Enclosing the natural occupation numbers of CH₂CHCHCHO

C₄H₅O is the planar all-trans zigzag CH₂–CH–CH–CH–O, numbered 1 to 5 in that order. Its chain bonds lie in the yz plane at ±30° to +y, with the even atoms towards +z, and all its angles are 120°. It has C1–C2 = 1.38, C2–C3 = 1.41, C3–C4 = 1.45, C4–O5 = 1.23 and C–H = 1.09 Å. Ĥ is the Coulomb Hamiltonian of 5 π electrons (32 more are frozen) in 5 orbitals: π₁² π₂² π₃¹ of Hartree–Fock (ROHF) in cc-pVDZ, and the 2 virtual π combinations closest to the STO-3G space. Its rounded integrals define a finite-basis problem, not the continuum one. Energies are in mEh, with totals counted from E(ROHF) = −229.194 Eh. The spin-averaged Fock levels are π₁ −525 (52% on O5), π₂ −424 (45% on C2), π₃ −142 (59% on C3), π₄ 237 (34% on C4) and π₅ 361. Percentages are uncertified weights of orbitals on atoms and, below, of vectors in excitations i → a of the ROHF determinant (only the largest are listed).

ψ is the lowest of 75 ²A″ states (in Cs), and n₁ ≥ … ≥ n₅ are the eigenvalues of its spin-summed one-electron density matrix. Given sharp floors L under its energy and β under the next level, bound them from the energies E and occupations of trial states φ: Ritz vectors in the Hartree–Fock determinant's Krylov spaces. Bounds are rounded outwards. Widths are taken from the printed bounds; other table entries, intermediate steps and diagnostics use unrounded values.

As an exception, sums of occupations come from their rounded bounds. The margin (±) from Weyl's inequality is rounded up.

The second ²A″ level (55% π₂ → π₃), rounded down, is β = 73. A verified Cholesky factorization of Ĥ − β plus a rank-one term proves that only ψ lies below it (this step needs the whole matrix, and is not timed below). A converged Temple bound gives L ≈ −63.735. By Eckart, the angle between φ and ψ has sin²θ ≤ (E − L)/(β − L). Half of any orbital's occupation is a probability, sin²α, and no measurement separates two states by more than their angle, so α moves by at most θ. By min–max this holds for each n_k.

Krylov 4 lies 1.0470 above L, so θ ≤ arcsin √(1.0470/136.735) ≈ 0.08762. Its n₄ = 0.0865 has α = 0.2096, so ψ's lies between 2 sin²(0.2096 − θ) and 2 sin²(0.2096 + θ), in [0.029, 0.172]. Its n₂ = 1.9167 has α = 1.3652, so ψ's lies between 2 sin²(1.3652 − θ) and 2 sin²(1.3652 + θ), in [1.832, 1.973]. Weyl's inequality with the trace distance gives only n₄ = 0.0865 ± 0.176, which does not even prove it positive. The last column divides by the uncertified true n₄ = 0.0887.
φ | dimension | ms to find φ | E − L | θ ≤ | true θ (uncertified) | n₂ of φ | of ψ | n₄ of φ | of ψ | width/n₄
ROHF | 1 | <0.1 | 63.7 | 0.752 | 0.33 | 2 | [1.067, 2] | 0 | [0, 0.933] | 11
Krylov 2 | 2 | 0.4 | 9.62 | 0.269 | 0.16 | 1.9354 | [1.622, 2] | 0.0641 | [0, 0.376] | 4.2
Krylov 4 | 4 | 0.7 | 1.05 | 0.0877 | 0.065 | 1.9167 | [1.832, 1.973] | 0.0865 | [0.029, 0.172] | 1.6
Krylov 6 | 6 | 0.9 | 0.153 | 0.0335 | 0.024 | 1.9140 | [1.884, 1.940] | 0.0884 | [0.062, 0.119] | 0.64
Krylov 8 | 8 | 1 | 0.0202 | 0.0122 | 0.0092 | 1.9137 | [1.903, 1.924] | 0.0888 | [0.079, 0.100] | 0.24
Krylov 12 | 12 | 2 | 0.000645 | 0.00218 | 0.0018 | 1.9137 | [1.9119, 1.9155] | 0.0887 | [0.0869, 0.0906] | 0.042

With Krylov 12's θ ≤ 0.00218:
occupation | φ's natural orbital | in φ | α | in ψ
n₁ | 89% π₁ | 1.9397 | 1.3963 | [1.9382, 1.9413]
n₂ | 90% π₂ | 1.9137 | 1.3616 | [1.9119, 1.9155]
n₃ | 99% π₃ | 1.0041 | 0.7875 | [0.9997, 1.0085]
n₄ | 94% π₄ | 0.0887 | 0.2122 | [0.0869, 0.0906]
n₅ | 95% π₅ | 0.0537 | 0.1646 | [0.0523, 0.0552]

The weak occupations, from n₄ on, add up to [0.1392, 0.1458], while 5 less the others gives [0.134, 0.151]. Between 0.02 and 1.98, a common rule for choosing active orbitals, lie n₁ to n₅, and provably no others. Lowering L by 0.1 would widen n₄ to [0.067, 0.113], by 1 to [0.032, 0.172] and by 10 to [0, 0.421].

Varying C4–O5, with new orbitals, Krylov 12 gives:
C4–O5 | E − L | β − L | θ ≤ | n₂ of φ | of ψ | n₄ of φ | of ψ
1.10 Å | 0.000289 | 143 | 0.00142 | 1.9213 (π₂) | [1.9201, 1.9224] | 0.0802 (π₄) | [0.0790, 0.0813]
1.23 Å | 0.000645 | 137 | 0.00218 | 1.9137 (π₂) | [1.9119, 1.9155] | 0.0887 (π₄) | [0.0869, 0.0906]
1.40 Å | 0.00341 | 107 | 0.00564 | 1.8836 (π₂) | [1.878, 1.889] | 0.1169 (π₄) | [0.111, 0.123]

So n₄ rises at each step from 1.10 Å to 1.40 Å.